The anatomy of a DQG certificate for HSiPH⁻ with its H1–Si–P–H2 dihedral at 150°, (6e, 5o)

The model geometry is planar Cs, with these bond lengths in Å: Si–P 2.15; Si–H1 1.56; P–H2 1.45. Angles: H1–Si–P 94°, H2–P–Si 95°. Dihedral: H1–Si–P–H2 180°. From there the two halves turn rigidly about Si–P, until the dihedral H1–Si–P–H2 is 150°. H is the Coulomb Hamiltonian of 6 electrons in the 5 natural orbitals of a singlet CASSCF/cc-pVDZ solution, with 13 inner orbitals kept full. This finite model is defined by its integrals in double precision, and its lower bounds say nothing about the continuum.

Orbitals (main atomic weights):
1: on Si; Si 3s 69%, Si 3p 19%
2: σ(Si–P); P 3p 54%, Si 3p 43%
3: π(Si–P); P 3p 67%, Si 3p 32%
4: π*(Si–P); Si 3p 66%, P 3p 32%
5: σ*(Si–P); Si 3p 48%, P 3p 32%

The determinant Φ with occupations |22200⟩ lies at −630.7940 hartree. E is H's lowest singlet eigenvalue, in millihartree (mEh) from there, and −E will be called the correlation energy. Which spin and symmetry blocks of the D, Q and G conditions carry the lower bound, and which squares hold its slack?

Energy bounds are rounded outwards (lower ones down, upper ones up). The gaps and percentages that follow come from the printed numbers, except the channels' shares in Φ and Ψ, which are rounded to add up to 100%.

⟨H⟩ is linear in the one- and two-electron density matrices (the moments), so its minimum under conditions that every state obeys is a lower bound, here certified in interval arithmetic. The minimizing moments are called the optimum. With annihilators a, occupations n = a†a and their total N, ⟨B†B⟩ ≥ 0 for any linear combination B of monomials aa (D), a†a† (Q) or a†a (G). For aaa (T1) or a†aa (T2), the three-electron terms cancel in ⟨B†B + BB†⟩ ≥ 0. T2′ is ⟨B†B + CC†⟩ ≥ 0, where C is of type a†aa and B adds single annihilators to it. The moments are spin-invariant, and obey the sum rules ⟨X(N − 6)⟩ = ⟨XS_z⟩ = 0 for X = 1 or a†a. So the 6 electrons form 6 singlet and 9 triplet pairs, and the 4 holes 3 and 3. The singlet operators are P(p,q) = (a_p↑a_q↓ + a_q↑a_p↓)/√2, P(p,p) = a_p↑a_p↓ and C(p,q) = (a†_p↑a_q↑ + a†_p↓a_q↓)/√2, and the triplets are represented by R(p,q) = a_p↑a_q↑ and M(p,q) = a†_p↑a_q↓. Each condition thus splits into a singlet and a triplet channel, which are matrices with a row for each operator.

Full CI (50 singlet functions) gives a state Ψ with the leading weights |22200⟩ 0.941, |22020⟩ 0.031, |21111⟩ 0.014, |20202⟩ 0.0049, |02220⟩ 0.0038, |02202⟩ 0.0012 and occupations 1.988, 1.973, 1.920, 0.089, 0.031. Ψ proves E ≤ −39.9352 and is numerically exact, so a lower bound's gap to that is its own slack. DQG gives E ≥ −42.34 in 0.1 s, a gap of 2.4048 mEh, or 6.0% of the correlation energy.

The multipliers found write H − L = Σ w B†B, with L the bound and w ≥ 0 in mEh, up to the sum rules and the spin average. So in Φ the squares add up to −L = 42.34 mEh. These are the largest, with the leading terms of each normalized B (all such details are uncertified).
block | terms of B that annihilate Φ | its other terms | w | ⟨B†B⟩ in Φ | product
G singlet | 0.83 C(2,5) − 0.43 C(3,4) + 0.17 C(1,5) + … | −0.18 C(4,3) + 0.15 C(1,1) − 0.12 C(3,3) + 0.12 C(5,2) − 0.04 C(2,2) + … | 530 | 0.047 | 24.9
Q singlet | 0.93 P†(1,1) − 0.22 P†(1,2) − 0.16 P†(1,5) + … | 0.08 P†(4,4) + 0.06 P†(5,5) | 540 | 0.0098 | 5.29
G triplet | 0.68 M(3,4) − 0.37 M(1,5) − 0.31 M(2,5) + … | −0.15 M(4,3) + 0.04 M(5,2) + 0.04 M(5,1) | 85.5 | 0.024 | 2.05
D singlet | 0.95 P(5,5) + 0.28 P(4,4) + … | 0.08 P(2,2) + 0.07 P(3,3) + 0.07 P(1,1) + … | 130 | 0.016 | 2.08
That is 81% of the sum.

In Ψ they add up to the gap, and the bound would be exact if every B annihilated Ψ. These are the largest there.
block | terms of B that annihilate Φ | its other terms | w | ⟨B†B⟩ in Ψ | product
G singlet | 0.83 C(2,5) − 0.43 C(3,4) + 0.17 C(1,5) + … | −0.18 C(4,3) + 0.15 C(1,1) − 0.12 C(3,3) + 0.12 C(5,2) − 0.04 C(2,2) + … | 530 | 0.00090 | 0.477
G triplet | 0.74 M(1,1) − 0.35 M(5,5) − 0.31 M(2,2) + … | −0.05 M(4,3) + 0.03 M(5,2) + 0.02 M(5,1) | 433 | 0.00062 | 0.268
G singlet | 0.71 C(3,4) + 0.34 C(2,5) + 0.29 C(1,5) + … | 0.31 C(2,2) − 0.20 C(3,3) − 0.10 C(1,1) + 0.09 C(4,3) − 0.05 C(5,2) + … | 163 | 0.0015 | 0.245
Q singlet | 0.93 P†(1,1) − 0.22 P†(1,2) − 0.16 P†(1,5) + … | 0.08 P†(4,4) + 0.06 P†(5,5) | 540 | 0.00043 | 0.232
That is 51% of the sum.

Each channel's share of those two sums, over all its squares before rounding, and the bound without it:
channel | rows | in Φ | in Ψ | E ≥ without it | factor on the gap
D singlet | 15 | 5% | 4% | −43.14 | ×1.33
D triplet | 10 | < 1% | < 1% | −42.34 | ×1.00
Q singlet | 15 | 22% | 20% | −48.65 | ×3.62
Q triplet | 10 | < 1% | 13% | −42.95 | ×1.25
G singlet | 25 | 65% | 48% | −116.0 | ×31.6
G triplet | 25 | 8% | 15% | −43.81 | ×1.61

Without the G singlet, the optimum violates G, for example on orbitals 2 [σ(Si–P)], 3 [π(Si–P)], 4 [π*(Si–P)] and 5 [σ*(Si–P)]. Take B₁ = a†₄↑a₃↑, B₂ = a†₂↑a₅↑ and B₃ = a†₂↓a₅↓.
rounded mean of | Ψ | optimum
B₁†B₁ = n₃↑(1−n₄↑) = n₃↑ − n₃↑n₄↑ | 0.955 | 0.912
B₂†B₂ = (1−n₂↑)n₅↑ = n₅↑ − n₂↑n₅↑ | 0.013 | 0.082
B₃†B₃ = (1−n₂↓)n₅↓ = n₅↓ − n₂↓n₅↓ | 0.013 | 0.082
B₁†B₂ = a†₃↑a₄↑a†₂↑a₅↑ = −a†₂↑a†₃↑a₅↑a₄↑ | 0.050 | 0.272
B₁†B₃ = a†₃↑a₄↑a†₂↓a₅↓ = −a†₂↓a†₃↑a₅↓a₄↑ | 0.065 | 0.272
B₂†B₃ = a†₅↑a₂↑a†₂↓a₅↓ = −a†₂↓a†₅↑a₅↓a₂↑ | 0.007 | 0.000
For B = B₁ − 2B₂ − 2B₃, the last column gives ⟨B†B⟩ = 0.912 + 4×0.082 + 4×0.082 − 4×0.272 − 4×0.272 + 8×0.000 = −0.608, against 0.655 in Ψ.

Without the Q singlet, the optimum violates Q, for example on orbitals 1 [on Si], 3 [π(Si–P)] and 4 [π*(Si–P)]. Take B₁ = a†₄↑a†₄↓, B₂ = a†₃↑a†₃↓ and B₃ = a†₁↑a†₁↓.
rounded mean of | Ψ | optimum
B₁†B₁ = (1−n₄↑)(1−n₄↓) = 1 − n₄↑ − n₄↓ + n₄↑n₄↓ | 0.948 | 0.933
B₂†B₂ = (1−n₃↑)(1−n₃↓) = 1 − n₃↑ − n₃↓ + n₃↑n₃↓ | 0.032 | 0.035
B₃†B₃ = (1−n₁↑)(1−n₁↓) = 1 − n₁↑ − n₁↓ + n₁↑n₁↓ | 0.005 | 0.002
B₁†B₂ = a₄↓a₄↑a†₃↑a†₃↓ = a†₃↑a†₃↓a₄↓a₄↑ | −0.172 | −0.194
B₁†B₃ = a₄↓a₄↑a†₁↑a†₁↓ = a†₁↑a†₁↓a₄↓a₄↑ | −0.061 | −0.101
B₂†B₃ = a₃↓a₃↑a†₁↑a†₁↓ = a†₁↑a†₁↓a₃↓a₃↑ | 0.011 | −0.006
For B = B₁ + 3B₂ + 3B₃, the last column gives ⟨B†B⟩ = 0.933 + 9×0.035 + 9×0.002 − 6×0.194 − 6×0.101 − 18×0.006 = −0.612, against 0.081 in Ψ.

Without the G triplet, the optimum violates G, for example on orbital 1 [on Si]. For B = a†₁↑a₁↓, B†B = (1−n₁↑)n₁↓ = n₁↓ − n₁↑n₁↓ has the mean 0.001 in Ψ, but −0.002 in that optimum.

Without the D singlet, the optimum violates D, for example on orbitals 1 [on Si], 2 [σ(Si–P)] and 5 [σ*(Si–P)]. Take B₁ = a₁↓a₁↑, B₂ = a₂↓a₂↑ and B₃ = a₅↓a₅↑.
rounded mean of | Ψ | optimum
B₁†B₁ = n₁↑n₁↓ | 0.9930 | 0.9913
B₂†B₂ = n₂↑n₂↓ | 0.9788 | 0.9775
B₃†B₃ = n₅↑n₅↓ | 0.0071 | 0.0081
B₁†B₂ = a†₁↑a†₁↓a₂↓a₂↑ | 0.0035 | 0.0060
B₁†B₃ = a†₁↑a†₁↓a₅↓a₅↑ | −0.0355 | −0.0580
B₂†B₃ = a†₂↑a†₂↓a₅↓a₅↑ | −0.0718 | −0.0888
For B = B₁ + B₂ + 11B₃, the last column gives ⟨B†B⟩ = 0.9913 + 0.9775 + 121×0.0081 + 2×0.0060 − 22×0.0580 − 22×0.0888 = −0.2687, against 0.4773 in Ψ.

Without the Q triplet, the optimum violates Q, for example on orbitals 1 [on Si], 3 [π(Si–P)], 4 [π*(Si–P)] and 5 [σ*(Si–P)]. Take B₁ = a†₃↑a†₅↑ and B₂ = a†₁↑a†₄↑.
rounded mean of | Ψ | optimum
B₁†B₁ = (1−n₃↑)(1−n₅↑) = 1 − n₃↑ − n₅↑ + n₃↑n₅↑ | 0.0356 | 0.0377
B₂†B₂ = (1−n₁↑)(1−n₄↑) = 1 − n₁↑ − n₄↑ + n₁↑n₄↑ | 0.0014 | −0.0001
B₁†B₂ = a₅↑a₃↑a†₁↑a†₄↑ = a†₁↑a†₄↑a₅↑a₃↑ | 0.0029 | 0.0043
The last column's −0.0001 for B₂ is already impossible, and the cross term makes it worse. For B = B₁ − 6B₂, ⟨B†B⟩ = 0.0377 − 36×0.0001 − 12×0.0043 = −0.0175, against 0.0512 in Ψ.

Adding three-index channels to DQG, one at a time:
added | rows | E ≥ | gap closed | seconds
T1 doublet | 40 | −40.964 | 57% | 0.2
T1 quartet | 10 | −42.34 | 0% | 0.1
T2′ doublet | 130 | −40.0036 | 97% | 0.6
T2′ quartet | 50 | −40.629 | 71% | 0.2
all four | 230 | −39.9984 | 97% | 0.8